Enclosing the natural occupation numbers of 2-pyrrolidone

2-Pyrrolidone, C₄H₇NO, has the SMILES O=C1CCCN1, whose order numbers its heavy atoms. The conformer taken has these (x, y, z) in Å: O1 (−0.01, 0.01, −2.60), C2 (−0.01, 0.04, −1.39), C3 (0.12, −1.15, −0.42), C4 (−0.24, −0.57, 0.96), C5 (0.09, 0.94, 0.82), N6 (−0.10, 1.16, −0.61), H on C3 (−0.51, −1.98, −0.74), H on C3 (1.16, −1.50, −0.46), H on C4 (−1.31, −0.70, 1.15), H on C4 (0.31, −1.03, 1.78), H on C5 (1.12, 1.16, 1.13), H on C5 (−0.59, 1.56, 1.42), H on N6 (−0.03, 2.08, −1.04). Ĥ is the Coulomb Hamiltonian of 34 electrons (12 more are frozen) in 18 orbitals: 7a² 8a² 9a² 10a² 11a² 12a² 13a² 14a² 15a² 16a² 17a² 18a² 19a² 20a² 21a² 22a² 23a² of Hartree–Fock (RHF) in cc-pVDZ, and the lowest of the 14 virtual combinations closest to the STO-3G space. Its rounded integrals define a finite-basis problem, not the continuum one. Energies are in mEh, with totals counted from E(RHF) = −284.901 Eh. The Fock levels are 7a −1375 (57% on O1), 8a −1244 (41% on N6), 9a −1055 (28% on C4), 10a −970 (26% on C5), 11a −832 (32% on H), 12a −784 (36% on N6), 13a −685 (22% on C5), 14a −672 (23% on H), 15a −617 (30% on O1), 16a −585 (41% on H), 17a −569 (35% on O1), 18a −556, 19a −549 (35% on C4), 20a −502 (32% on C4), 21a −480 (39% on H), 22a −404 (64% on O1), 23a −385 (54% on N6) and 24a 290 (59% on C2). Percentages are uncertified weights of orbitals on atoms (all H together) and, below, of vectors in excitations i → a of the RHF determinant (only the largest are listed).

ψ is the lowest of 171 ¹A states (in C₁), and n₁ ≥ … ≥ n₁₈ are the eigenvalues of its spin-summed one-electron density matrix. Given sharp floors L under its energy and β under the next level, bound them from the energies E and occupations of trial states φ: the normalized Møller–Plesset wavefunctions through a given order. Bounds are rounded outwards. Widths are taken from the printed bounds; other table entries, intermediate steps and diagnostics use unrounded values.

The margin (±) from Weyl's inequality is rounded up.

The second ¹A level (81% 22a → 24a), rounded down, is β = 257. A verified Cholesky factorization of Ĥ − β plus a rank-one term proves that only ψ lies below it (this step needs the whole matrix, and is not timed below). A converged Temple bound gives L ≈ −20.154. By Eckart, the angle between φ and ψ has sin²θ ≤ (E − L)/(β − L). Half of any orbital's occupation is a probability, sin²α, and no measurement separates two states by more than their angle, so α moves by at most θ. By min–max this holds for each n_k.

Order 2 lies 0.45402 above L, so θ ≤ arcsin √(0.45402/277.154) ≈ 0.04049. Its n₁₈ = 0.0282 has α = 0.1190, so ψ's lies between 2 sin²(0.1190 − θ) and 2 sin²(0.1190 + θ), in [0.012, 0.051]. Its n₁₇ = 1.9776 has α = 1.4648, so ψ's lies between 2 sin²(1.4648 − θ) and 2 sin²(1.4648 + θ), in [1.957, 1.992]. Weyl's inequality with the trace distance gives only n₁₈ = 0.0282 ± 0.0810, which does not even prove it positive. The last column divides by the uncertified true n₁₈ = 0.0366.
φ | dimension | ms to find φ | E − L | θ ≤ | true θ (uncertified) | n₁₇ of φ | of ψ | n₁₈ of φ | of ψ | width/n₁₈
RHF | 1 | <0.1 | 20.2 | 0.274 | 0.14 | 2 | [1.854, 2] | 0 | [0, 0.146] | 4.0
order 1 | 171 | 0.2 | 2.40 | 0.0933 | 0.060 | 1.9870 | [1.940, 2] | 0.0178 | [0, 0.070] | 1.9
order 2 | 171 | 0.3 | 0.454 | 0.0405 | 0.028 | 1.9776 | [1.957, 1.992] | 0.0282 | [0.012, 0.051] | 1.1
order 3 | 171 | 0.4 | 0.0902 | 0.0181 | 0.013 | 1.9730 | [1.964, 1.981] | 0.0329 | [0.024, 0.043] | 0.52
order 4 | 171 | 0.5 | 0.0178 | 0.00803 | 0.0057 | 1.9709 | [1.9669, 1.9746] | 0.0350 | [0.0308, 0.0393] | 0.23
order 6 | 171 | 0.6 | 0.000640 | 0.00152 | 0.0011 | 1.9694 | [1.9686, 1.9702] | 0.0363 | [0.0355, 0.0372] | 0.046

With order 6's θ ≤ 0.00152, the largest occupations are:
occupation | φ's natural orbital | in φ | α | in ψ
n₁, n₂, n₃, n₄ | degenerate | 2.0000 | 1.5708 | [1.999994, 2]
n₅ | 43% 20a | 2.0000 | 1.5705 | [1.999993, 2]
n₆ | 34% 16a | 2.0000 | 1.5701 | [1.999989, 2]
n₇ | 20% 13a | 2.0000 | 1.5698 | [1.999987, 2]
n₈ | 28% 20a | 2.0000 | 1.5692 | [1.999980, 2]
n₉ | 70% 8a | 2.0000 | 1.5683 | [1.999967, 1.999998]
n₁₀ | 40% 7a | 2.0000 | 1.5678 | [1.999959, 1.999996]
n₁₁ | 44% 22a | 1.9999 | 1.5657 | [1.999913, 1.999975]
n₁₂ | 36% 15a | 1.9999 | 1.5656 | [1.999908, 1.999973]
n₁₃ | 49% 16a | 1.9999 | 1.5644 | [1.999875, 1.999954]
n₁₄ | 36% 17a | 1.9997 | 1.5590 | [1.99964, 1.99979]

Between 0.02 and 1.98, a common rule for choosing active orbitals, lie n₁₇ to n₁₈, and provably no others. Lowering L by 0.1 would widen n₁₈ to [0.026, 0.048], by 1 to [0.011, 0.076] and by 10 to [0, 0.202].

Varying O1–C2 (moving its two sides rigidly), with new orbitals, order 6 gives:
O1–C2 | E − L | β − L | θ ≤ | n₁₇ of φ | of ψ | n₁₈ of φ | of ψ
1.10 Å | 0.000237 | 324 | 0.000855 | 1.9749 (16a) | [1.97452, 1.97529] | 0.0295 (24a) | [0.02907, 0.02990]
1.21 Å | 0.000640 | 277 | 0.00152 | 1.9694 (23a) | [1.9686, 1.9702] | 0.0363 (24a) | [0.0355, 0.0372]
1.40 Å | 0.00169 | 228 | 0.00273 | 1.9711 (23a) | [1.9698, 1.9725] | 0.0385 (24a) | [0.0370, 0.0401]
1.60 Å | 0.000323 | 234 | 0.00118 | 1.9848 (21a) | [1.98434, 1.98517] | 0.0275 (24a) | [0.0269, 0.0281]
1.90 Å | 0.000794 | 241 | 0.00182 | 1.9802 (20a) | [1.9794, 1.9809] | 0.0280 (24a) | [0.0271, 0.0289]